Uncertainty principles compared for a quadratic-plus-sextic potential in three dimensions

(a) A particle in three dimensions has H = −∇² + V with V = r⁶/4 + r²/4 (ħ²/2m = 1). E₀ is its lowest energy. Find which inequalities for the kinetic energy T bound E₀, and how well.
(b) As in (a), with V = r⁶/4 + 4r².

Bounds are rounded outwards (lower ones down, upper ones up). Gaps and percentages come from the rounded numbers as printed.

(a) The ground state has no node, so work among radial states. Here ∇²ψ = ψ″ + 2ψ′/r, with weight r².

The radial field r^q has divergence (q + 2)r^(q − 1), so Cauchy–Schwarz gives 4T⟨r^(2q)⟩ ≥ (q + 2)²⟨r^(q − 1)⟩². The power means ⟨r^k⟩^(1/k) grow with k.

Hardy, q = −1. T ≥ (1/4)⟨1/r²⟩, so H ≥ U = r⁶/4 + r²/4 + 1/(4r²), and
  r²(U − 3/5) = r⁸/4 + r⁴/4 − 3r²/5 + 1/4 = (r² − 2/3)²(r⁴/4 + r²/3 + 9/16) + r⁴/48 + r²/540 ≥ 0
gives E₀ ≥ 3/5 = 0.6.

Coulomb, q = 0. With s = 1/⟨1/r⟩, T ≥ 1/s², while ⟨r⁶⟩ ≥ s⁶ and ⟨r²⟩ ≥ s². So ⟨H⟩ ≥ F = s⁶/4 + s²/4 + 1/s², and
  s²(F − 3/2) = s⁸/4 + s⁴/4 − 3s²/2 + 1 = (s² − 1)²(s⁴/4 + s²/2 + 1) ≥ 0
gives E₀ ≥ 3/2 = 1.5.

Heisenberg, q = 1. With s = √⟨r²⟩, T ≥ 9/(4s²), while ⟨r⁶⟩ ≥ s⁶ and ⟨r²⟩ = s². So ⟨H⟩ ≥ F = s⁶/4 + s²/4 + 9/(4s²), and
  s²(F − 13/5) = s⁸/4 + s⁴/4 − 13s²/5 + 9/4 = (1/4)(s⁴ − 8/5)² + (21/20)(s² − 26/21)² + 1/2100 ≥ 0
gives E₀ ≥ 13/5 = 2.6.

Upper bound. The mean energy of any trial state is at least E₀. The state ψ = e^(−ar²/2) has ⟨rⁿ⁺²⟩/⟨rⁿ⟩ = (n + 3)/(2a), and kinetic energy 3a/2. So ⟨H⟩ = 3a/2 + 105/(32a³) + 3/(8a), which has a minimum near a = 1.64, and a = 3/2 gives E₀ ≤ 9/4 + 35/36 + 1/4 = 125/36 < 3.473.

A more flexible state does better. Take ψ = (1 + r²)φ with φ = e^(−5r²/4), so that ψ′/φ = −5r³/2 − r/2. Averaging over the normalized φ², ⟨rⁿ⁺²⟩/⟨rⁿ⟩ = (n + 3)/5, so ⟨r²⟩ = 3/5, ⟨r⁴⟩ = 3/5, ⟨r⁶⟩ = 21/25, ⟨r⁸⟩ = 189/125 and ⟨r¹⁰⟩ = 2079/625. Then
  norm = ⟨r⁴ + 2r² + 1⟩ = 3/5 + 6/5 + 1 = 14/5
  kinetic = ⟨25r⁶/4 + 5r⁴/2 + r²/4⟩ = 21/4 + 3/2 + 3/20 = 69/10
  potential = ⟨r¹⁰/4 + r⁸/2 + r⁶/2 + r⁴/2 + r²/4⟩ = 2079/2500 + 189/250 + 21/50 + 3/10 + 3/20 = 1536/625
and E₀ ≤ (69/10 + 1536/625)/(14/5) = 1671/500 = 3.342.

So 2.600 ≤ E₀ ≤ 3.342, a gap of 22% of the zero-point energy. Numerically (uncertified) E₀ ≈ 3.3176. On the same scale the lower bounds 0.600, 1.500 and 2.600 miss it by 82%, 55% and 22%, and the upper bounds 3.473 and 3.342 by 4.7% and 0.74%.

(b) Hardy, q = −1. T ≥ (1/4)⟨1/r²⟩, so H ≥ U = r⁶/4 + 4r² + 1/(4r²), and
  r²(U − 2) = r⁸/4 + 4r⁴ − 2r² + 1/4 = 4(r² − 1/4)² + r⁸/4 ≥ 0
gives E₀ ≥ 2.

Coulomb, q = 0. With s = 1/⟨1/r⟩, T ≥ 1/s², while ⟨r⁶⟩ ≥ s⁶ and ⟨r²⟩ ≥ s². So ⟨H⟩ ≥ F = s⁶/4 + 4s² + 1/s², and
  s²(F − 4) = s⁸/4 + 4s⁴ − 4s² + 1 = 4(s² − 1/2)² + s⁸/4 ≥ 0
gives E₀ ≥ 4.

Heisenberg, q = 1. With s = √⟨r²⟩, T ≥ 9/(4s²), while ⟨r⁶⟩ ≥ s⁶ and ⟨r²⟩ = s². So ⟨H⟩ ≥ F = s⁶/4 + 4s² + 9/(4s²), and
  s²(F − 73/12) = s⁸/4 + 4s⁴ − 73s²/12 + 9/4 = (s² − 2/3)²(s⁴/4 + s²/3 + 281/144) + (343/144)(s² − 16/21)² ≥ 0
gives E₀ ≥ 73/12 > 6.0833.

Upper bound. The state ψ = e^(−ar²/2) has ⟨rⁿ⁺²⟩/⟨rⁿ⟩ = (n + 3)/(2a), and kinetic energy 3a/2. So ⟨H⟩ = 3a/2 + 105/(32a³) + 6/a, which has a minimum near a = 2.29, and a = 7/3 gives E₀ ≤ 7/2 + 405/1568 + 18/7 = 9925/1568 < 6.3298.

A more flexible state does better. Take ψ = (1 + 3r²/5)φ with φ = e^(−3r²/2), so that ψ′/φ = −9r³/5 − 9r/5. Averaging over the normalized φ², ⟨rⁿ⁺²⟩/⟨rⁿ⟩ = (n + 3)/6, so ⟨r²⟩ = 1/2, ⟨r⁴⟩ = 5/12, ⟨r⁶⟩ = 35/72, ⟨r⁸⟩ = 35/48 and ⟨r¹⁰⟩ = 385/288. Then
  norm = ⟨9r⁴/25 + 6r²/5 + 1⟩ = 3/20 + 3/5 + 1 = 7/4
  kinetic = ⟨81r⁶/25 + 162r⁴/25 + 81r²/25⟩ = 63/40 + 27/10 + 81/50 = 1179/200
  potential = ⟨9r¹⁰/100 + 3r⁸/10 + 169r⁶/100 + 24r⁴/5 + 4r²⟩ = 77/640 + 7/32 + 1183/1440 + 2 + 2 = 5945/1152
and E₀ ≤ (1179/200 + 5945/1152)/(7/4) < 6.3175.

So 6.0833 ≤ E₀ ≤ 6.3175, a gap of 3.7% of the zero-point energy. Numerically (uncertified) E₀ ≈ 6.31328. On the same scale the lower bounds 2.0000, 4.0000 and 6.0833 miss it by 68%, 37% and 3.6%, and the upper bounds 6.3298 and 6.3175 by 0.26% and 0.067%.